Delsarte–Yudin bounds for 26 axes on ℝP³ with the frame potential (1 − r²)⁷

N = 26 undirected axes in ℝ⁴ act as classical particles. Two at an angle θ have the distance r = sin θ. (As unit quaternions they are orientations of a rigid body, and θ is half the rotation angle.) The energy E sums (1 − r²)⁷ over all 325 pairs, and E₀ is its minimum.

Bounds are rounded outwards (lower ones down, upper ones up). Gaps come from the printed bounds, and shares of the gap are rounded so that they add up.

With t = cos²θ, a pair has f(t) = t⁷. The zonal polynomials of ℝP³ are P₁ = (4t − 1)/3, P₂ = (16t² − 12t + 1)/5, P₃ = (64t³ − 80t² + 24t − 1)/7, P₄ = (256t⁴ − 448t³ + 240t² − 40t + 1)/9, … By the addition theorem, each structure factor S_k = 1 + (1/13) Σ_pairs P_k(t) is a sum of squares. For h = Σ c_k P_k,
E = 338 c₀ − 13 h(1) + Σ_pairs (f − h) + 13 Σ_(k≥1) c_k S_k,
so E₀ ≥ 338 c₀ − 13 h(1) if h ≤ f and c₁, c₂, … ≥ 0.

Where should h touch f? The uniform moments are ⟨t^j⟩ = 1/4, 1/8, 5/64, 7/128, … If S₁ to S_m vanished, a particle's 25 partners would have Σ t^j = 26⟨t^j⟩ − 1 = 11/2, 9/4, 33/32, 27/64, … up to j = m. Rule m, the Gauss or Radau quadrature for these sums, puts w partners at each root t of a polynomial. As f's derivatives are nonnegative, its Hermite interpolant there is an h ≤ f. Each has c_k ≥ 0, and proves E₀ ≥ 13 Σ w f. The last column is the rule's own 1 + Σ w P_(m+1)(t), which no real configuration can make negative. All entries are calculated from the unrounded t and w.
m | polynomial | t (w) | f(t) | lower bound | S_(m+1)
1 | 50t − 11 | 0.220 (25) | 2.494×10⁻⁵ | 0.008 | −3.3
2 | t(22t − 9) | 0 (11.56), 9/22 (13.44) | 0, 0.001918 | 0.335 | −1.0
3 | 128t² − 66t + 3 | 0.050 (14.78), 0.465 (10.22) | 8.233×10⁻¹⁰, 0.004718 | 0.626 | 1.6
At m = 4, the rule has a root outside (0, 1). Rule 3 has S₅ = 2.6, S₆ = −1.2, S₇ = 1.7, S₈ = 1.1, S₉ = 1.4.

For an explicit h of degree 3, round the nodes to 0.05, 0.05, 0.45, 0.45 (doubled where h is tangent). Calculated unrounded and shown to 5 decimals (or to one digit where that would give 0), f's divided differences are
order 0: 8×10⁻¹⁰, 8×10⁻¹⁰, 0.00374, 0.00374
order 1: 1×10⁻⁷, 0.00934, 0.05813
order 2: 0.02335, 0.12196
order 3: 0.24652
h = 8×10⁻¹⁰ + (1×10⁻⁷)(t − 0.05) + 0.02335(t − 0.05)² + 0.24652(t − 0.05)²(t − 0.45)
= −0.00022 + 0.00937t − 0.11223t² + 0.24652t³
= 0.00736 + 0.0479 P₁ + 0.06122 P₂ + 0.02696 P₃.
Here f − h = (t − 0.05)²(t − 0.45)² f⁽⁴⁾(ξ)/24 ≥ 0, h(1) = 0.14344 and E₀ ≥ 0.62.

Rule 3 violates S₆ ≥ 0. Linear programs go further, with h ≤ f proved in interval arithmetic.
degree | k > 3 held at S_k ≈ 0 | nearest shells t (w) with w ≥ 0.01, uncertified | lower bound | next S_k ≤ −0.002 (k ≤ 16) | seconds
6 | 6 | 0 (5.46), 0.094 (9.87), 0.473 (9.67) | 0.665 | – | 0.08

The best of 1000 numerical descents has, numerically, 6 kinds of site (6 + 6 + 6 + 3 + 3 + 2), with t from 0 to 0.552. Its verified energy gives 0.665 ≤ E₀ ≤ 0.793. Relative to the upper bound, the gap is 99% at degree 1, 58% at 2, 21% at 3 and 16% at 6.

Of the remaining gap of 0.128, Σ (f − h) supplies 58.2% (all shares are uncertified, and from unrounded values). Here the trial's pairs are assigned to the relaxed optimum's nearest shell in t:
r | partners, relaxed | partners, trial | share of gap
0.726 | 9.67 | 8.77 | 34.5%
0.952 | 9.87 | 7.46 | 20.5%
1.000 | 5.46 | 8.77 | 3.2%
The S_k supply 41.8%. Forbidding P_k at degree 6 adds the last column to the relative gap. A 0 means zero within the solvers' tolerance.
k | c_k | relaxed S_k | trial S_k | share of gap | loss
1 | 0.0551 | 0 | 0.00032 | 0.2% | 84%
2 | 0.0714 | 0 | 0.0062 | 4.5% | 81%
3 | 0.0332 | 0 | 0.060 | 20.6% | 39%
4 | 0 | 1.8 | 1.9 | 0% | 0
5 | 0 | 2.0 | 1.5 | 0% | 0
6 | 0.00322 | 0 | 0.50 | 16.5% | 4.9%

No slack term can exceed the gap, so a ground state has every r ≥ 0.45 (by interval bounds on the last f − h; the trial's least is 0.669) and S₁ ≤ 0.128/(13c₁) ≤ 0.18.